Does a stack of four dielectric layers reflect at every angle up to 90°?

An infinite stack of period 1 has thicknesses d = 0.3, 0.5, 0.1 and 0.1 and permittivities ε = 2, 12.5, 20 and 2.5. Let ν be the period over the vacuum wavelength, and λ = (2πν)². Light that has angle θ in vacuum obeys −(p u′)′ = λ w u, with p = 1 and w = ε − sin²θ for TE waves, or p = 1/ε and w = 1 − sin²θ/ε for TM waves. The first gap runs from ν₁ to ν₂. Is any frequency in it for both polarizations and all θ ≤ 90°?

Bounds are rounded outwards (lower ones down, upper ones up). Percentages come from the printed numbers.

As θ grows w falls, so by min–max every edge rises, and only ν₂ at 0° and ν₁ at 90° matter. At 0° the two polarizations have the same bands, so start there with TE. The edges are the two lowest antiperiodic eigenvalues λⱼ = 1/xⱼ, and by Hadamard's theorem the period's transfer matrix has (2 + tr T)/4 = Π(1 − λxⱼ). A layer with r = d/p, m = wd and φ² = λrm multiplies (u, pu′) by [[cos φ, r sin φ/φ], [−λm sin φ/φ, cos φ]]. The running product T is a power series with exact rational coefficients, shown here cut short and rounded:

through layer | r | m | T₁₁ | T₁₂ | T₂₁ | T₂₂
1 | 0.3 | 0.6 | 1 − 0.09λ + 0.00135λ² | 0.3 − 0.009λ | −0.6λ + 0.018λ² | 1 − 0.09λ + 0.00135λ²
2 | 0.5 | 6.25 | 1 − 1.9525λ + 0.71413λ² | 0.8 − 0.78317λ | −6.85λ + 4.7732λ² | 1 − 3.5275λ + 1.5817λ²
3 | 0.1 | 2 | 1 − 2.7375λ + 1.4112λ² | 0.9 − 1.2193λ | −8.85λ + 9.4299λ² | 1 − 5.2275λ + 3.5558λ²
4 | 0.1 | 0.25 | 1 − 3.635λ + 2.3921λ² | 1 − 1.7537λ | −9.1λ + 10.226λ² | 1 − 5.465λ + 3.9269λ²

The full, unrounded product has
(2 + tr T)/4 ≈ 1 − 2.275 λ + 1.579752 λ² − 0.4212264 λ³ + 0.05927853 λ⁴ − 0.005163049 λ⁵ + …

The xⱼ are the Green's operator's eigenvalues, all positive, and Newton's identities give its traces sₙ = Σ xⱼⁿ:
s₁ = Σr Σm/4 = 1×9.1/4 = 2.275
s₂ ≈ 2.275 s₁ − 1.579752 × 2 ≈ 2.016121
s₃ ≈ 2.275 s₂ − 1.579752 s₁ + 0.4212264 × 3 ≈ 2.256419
s₄ ≈ 2.275 s₃ − 1.579752 s₂ + 0.4212264 s₁ − 0.05927853 × 4 ≈ 2.669558
s₅ ≈ 2.275 s₄ − 1.579752 s₃ + 0.4212264 s₂ − 0.05927853 s₁ + 0.005163049 × 5 ≈ 3.248862

Since x₁ ≤ s₁, ν₁ ≥ 0.105 (Lyapunov, Krein). The ratio sₙ/sₙ₋₁ bounds x₁ from below, being a weighted mean of the xⱼ. Likewise the roots of (s₃ − xs₂)(s₅ − xs₄) = (s₄ − xs₃)² are Ritz values, and bound x₁ and x₂ from below. From these s₂ to s₅, x² − 1.81084x + 0.702567 ≈ 0, so x₁ ≥ 1.2477 and x₂ ≥ 0.563. Each leaves less of s₅ for the other: x₁⁵ + x₂⁵ ≤ s₅, with x₂ ≤ x₁, gives x₁ ≤ 1.2614 and x₂ ≤ 0.743. The exact traces confirm all four. Without rounding, in terms of ν = 1/(2π√x), and ending at other traces, against a true gap of about 0.056098 (uncertified, from the roots of 2 + tr T):

last trace | ν₁ | ν₂ | share of the gap proved
1 | ≥ 0.105 | ≥ 0.149 | none
2 | [0.133, 0.170] | ≥ 0.158 | none
3 | [0.138, 0.151] | ≥ 0.163 | 21.4%
4 | [0.1407, 0.1454] | [0.169, 0.335] | 42.1%
5 | [0.14171, 0.14248] | [0.184, 0.213] | 74.0%
6 | [0.141939, 0.142006] | [0.1951, 0.2000] | 94.6%
7 | [0.1419609, 0.1419661] | [0.19758, 0.19834] | 99.1%
8 | [0.1419626, 0.1419631] | [0.19798, 0.19811] | 99.9%
9 | [0.1419627, 0.1419628] | [0.198048, 0.198068] | 99.98%

For TM at 90°:

through layer | r | m | T₁₁ | T₁₂ | T₂₁ | T₂₂
1 | 0.6 | 0.15 | 1 − 0.045λ + 0.0003375λ² | 0.6 − 0.009λ | −0.15λ + 0.00225λ² | 1 − 0.045λ + 0.0003375λ²
2 | 6.25 | 0.46 | 1 − 2.42λ + 0.87271λ² | 6.85 − 4.1475λ | −0.61λ + 0.45899λ² | 1 − 1.7585λ + 0.54582λ²
3 | 2 | 0.095 | 1 − 3.735λ + 2.0607λ² | 8.85 − 8.3786λ | −0.705λ + 0.74985λ² | 1 − 2.5043λ + 1.1290λ²
4 | 0.25 | 0.06 | 1 − 3.9188λ + 2.2767λ² | 9.1 − 9.0717λ | −0.765λ + 0.97939λ² | 1 − 3.0428λ + 1.6518λ²

The full, unrounded product has
(2 + tr T)/4 ≈ 1 − 1.740375 λ + 0.98212266 λ² − 0.21722187 λ³ + 0.025491464 λ⁴ − 0.0018534049 λ⁵ + …

s₁ = Σr Σm/4 = 9.1×0.765/4 = 1.740375
s₂ ≈ 1.740375 s₁ − 0.98212266 × 2 ≈ 1.0646598
s₃ ≈ 1.740375 s₂ − 0.98212266 s₁ + 0.21722187 × 3 ≈ 0.79531119
s₄ ≈ 1.740375 s₃ − 0.98212266 s₂ + 0.21722187 s₁ − 0.025491464 × 4 ≈ 0.61459485
s₅ ≈ 1.740375 s₄ − 0.98212266 s₃ + 0.21722187 s₂ − 0.025491464 s₁ + 0.0018534049 × 5 ≈ 0.48470208

From these s₂ to s₅, x² − 1.249105x + 0.3558250 ≈ 0, so x₁ ≥ 0.80959 and x₂ ≥ 0.439. Then x₁ ≤ 0.85926 and x₂ ≤ 0.672. The exact traces confirm all four. Without rounding, in terms of ν = 1/(2π√x), and ending at other traces, against a true gap of about 0.03313:

last trace | ν₁ | ν₂ | share of the gap proved
1 | ≥ 0.120 | ≥ 0.170 | none
2 | [0.156, 0.204] | ≥ 0.186 | none
3 | [0.165, 0.185] | ≥ 0.187 | 6.04%
4 | [0.169, 0.181] | [0.189, 0.476] | 24.1%
5 | [0.1716, 0.1769] | [0.194, 0.241] | 51.6%
6 | [0.17353, 0.17438] | [0.2029, 0.2110] | 86.1%
7 | [0.173851, 0.173938] | [0.2063, 0.2076] | 97.7%
8 | [0.1738844, 0.1738930] | [0.20692, 0.20710] | 99.7%
9 | [0.1738876, 0.1738886] | [0.207007, 0.207031] | 99.96%

So ν₁ at 90° lies in [0.1738876, 0.1738886] for TM, and nine traces likewise put it in [0.14802, 0.14803] for TE, against [0.198048, 0.198068] for ν₂ at 0°. Hence 0.1738886 < ν < 0.198048 is in the gap throughout, which is 43% of the gap proved at 0°.